Bounds on Li₃⁷⁺ (line with spacings R and 3R/2, R = 0.8 bohr) carried over from other molecules

Two electrons move in the continuum around fixed nuclei: Li(1), Li(2) and Li(3) lie on a line in that order, with spacings R and 3R/2, where R = 0.8. In atomic units Ĥ = h₁ + h₂ + 1/r₁₂, with h = −∇²/2 − 3/r_Li(1) − 3/r_Li(2) − 3/r_Li(3). Energies omit the nuclear repulsion, 9/0.8 + 9/1.2 + 9/2 = 23.25. The point group is C∞v, of whose rotations about the z axis only multiples of 45° are used to sort the states. How well do certified results for other charges and sizes bound the energy E of its lowest singlet and triplet, with no new integral?

Bounds are rounded outwards (lower ones down, upper ones up), with L/κ and its weighted sum rounded down and the cost of missing charge up. Percentages come from the printed numbers.

Let another molecule have the certified lower bound L, and fit on some of these centres when enlarged κ times. Scaling gives κT − ΣZ/r + 1/r₁₂ ≥ L/κ with its charges Z, where T is the kinetic energy. From a library of solved molecules of comparable charge and size, a linear program picks some, with weights w that use no more repulsion than Ĥ has (Σw ≤ 1), and leave a share t = 1 − Σwκ ≥ 0 of T. If charges totalling z are missing once w is rounded down, they and tT are bounded like a hydrogenic atom, which costs z²/t for singlets and 5z²/(8t) for triplets. Then E is at least Σ wL/κ less that cost. Each row names a molecule, its charges and the centres that it is put on, and κ is the first two centres' distance here over that in the molecule (rounded up if irrational).

singlets of diatomics | L | κ | Z at Li(1) | Z at Li(2) | Z at Li(3) | L/κ | w
Li₂⁴⁺ (3, 3) on Li(1), Li(2) | −13.512 | 0.8/1.25 = 0.64 | 3 | 3 | 0 | −21.113 | 0.5
B₂⁸⁺ (5, 5) on Li(2), Li(3) | −34.558 | 1.2/1 = 1.2 | 0 | 5 | 5 | −28.799 | 0.125
C₂¹⁰⁺ (6, 6) on Li(1), Li(3) | −44.857 | 2/1.25 = 1.6 | 6 | 0 | 6 | −28.036 | 0.034
C₂¹⁰⁺ (6, 6) on Li(1), Li(3) | −43.354 | 2/1.5 = 4/3 | 6 | 0 | 6 | −32.516 | 0.215
N₂¹²⁺ (7, 7) on Li(2), Li(3) | −65.942 | 1.2/0.8 = 1.5 | 0 | 7 | 7 | −43.962 | 0.125
weighted sum |  | 29957/30000 | 2.994 | 3 | 2.994 | −27.5958 | 0.999

With z = 0.006 + 0.006 and t = 43/30000, E ≥ −27.5958 − 0.1005 = −27.6963.

singlets of up to three centres | L | κ | Z at Li(1) | Z at Li(2) | Z at Li(3) | L/κ | w
Li₂He⁶⁺ (2, 3, 3) on Li(1), Li(2), Li(3) | −15.638 | 0.8/1 = 0.8 | 2 | 3 | 3 | −19.548 | 3/22
BeLiHe⁷⁺ (2, 3, 4) on Li(1), Li(2), Li(3) | −21.512 | 0.8/0.8 = 1 | 2 | 3 | 4 | −21.512 | 1/11
Li₂He⁶⁺ (3, 2, 3) on Li(1), Li(2), Li(3) | −14.731 | 0.8/1 = 0.8 | 3 | 2 | 3 | −18.414 | 7/11
N₂¹²⁺ (7, 7) on Li(2), Li(3) | −79.698 | 1.2/0.5 = 2.4 | 0 | 7 | 7 | −33.208 | 1/22
ON¹³⁺ (8, 7) on Li(2), Li(1) | −99.721 | 0.8/0.4 = 2 | 7 | 8 | 0 | −49.861 | 1/11
weighted sum |  | 1 | 3 | 3 | 3 | −22.3816 | 1

No charge is missing, so E ≥ −22.3816. From above, the library's best singlet trial function for this shape, that of He₃⁴⁺ (2, 2, 2) on Li(1), Li(2), Li(3), with κ = 0.64, has T ≤ 3.667, 1/r₁₂ ≤ 0.917 and Σ1/r ≥ 2.444 at Li(1), 3.091 at Li(2) and 1.082 at Li(3), so E ≤ 3.667/0.64² + (0.917 − 3·2.444 − 3·3.091 − 3·1.082)/0.64 ≤ −20.631.

triplets of diatomics | L | κ | Z at Li(1) | Z at Li(2) | Z at Li(3) | L/κ | w
Li₂⁴⁺ (3, 3) on Li(1), Li(2) | −12.860 | 0.8/1.25 = 0.64 | 3 | 3 | 0 | −20.094 | 0.468
B₂⁸⁺ (5, 5) on Li(2), Li(3) | −34.001 | 1.2/1 = 1.2 | 0 | 5 | 5 | −28.335 | 0.174
CB⁹⁺ (6, 5) on Li(2), Li(1) | −46.157 | 0.8/0.6 = 4/3 | 5 | 6 | 0 | −34.618 | 0.017
C₂¹⁰⁺ (6, 6) on Li(1), Li(3) | −43.352 | 2/1.5 = 4/3 | 6 | 0 | 6 | −32.514 | 0.251
N₂¹²⁺ (7, 7) on Li(2), Li(3) | −65.329 | 1.2/0.8 = 1.5 | 0 | 7 | 7 | −43.553 | 0.088
weighted sum |  | 9353/9375 | 2.995 | 2.992 | 2.992 | −26.9165 | 0.998

With z = 0.005 + 0.008 + 0.008 and t = 22/9375, E ≥ −26.9165 − 0.1175 = −27.0340.

triplets of up to three centres | L | κ | Z at Li(1) | Z at Li(2) | Z at Li(3) | L/κ | w
BeLiHe⁷⁺ (2, 4, 3) on Li(1), Li(2), Li(3) | −21.056 | 0.8/0.8 = 1 | 2 | 4 | 3 | −21.056 | 0.5
BeLiHe⁷⁺ (4, 2, 3) on Li(1), Li(2), Li(3) | −20.070 | 0.8/0.8 = 1 | 4 | 2 | 3 | −20.070 | 0.5
weighted sum |  | 1 | 3 | 3 | 3 | −20.5630 | 1

No charge is missing, so E ≥ −20.5630. From above, the library's best triplet trial function for this shape, that of He₃⁴⁺ (2, 2, 2) on Li(1), Li(2), Li(3), with κ = 0.64, has T ≤ 4.107, 1/r₁₂ ≤ 0.482 and Σ1/r ≥ 2.004 at Li(1), 2.263 at Li(2) and 2.117 at Li(3), so E ≤ 4.107/0.64² + (0.482 − 3·2.004 − 3·2.263 − 3·2.117)/0.64 ≤ −19.145.

Solving this system directly shows the losses. In brackets is each bound's distance from the direct upper bound, relative to the ionization energy (the ion's ground energy, from a separate trial function, less this level's upper bound: −11.171 + 20.674 = 9.503 for ¹Σ⁺, −11.171 + 19.171 = 8.000 for ³Σ⁺):

spin | direct enclosure | direct, without electron repulsion | carried lower bounds | carried upper bound
singlet | [−20.674620, −20.674393] | −22.356 (18%) | −27.6963 (74%), −22.3816 (18%) | −20.631 (0.46%)
triplet | [−19.171386, −19.171044] | −19.996 (10%) | −27.0340 (98%), −20.5630 (17%) | −19.145 (0.33%)

The carried bounds alone put the triplet at least 0.0680 above the singlet.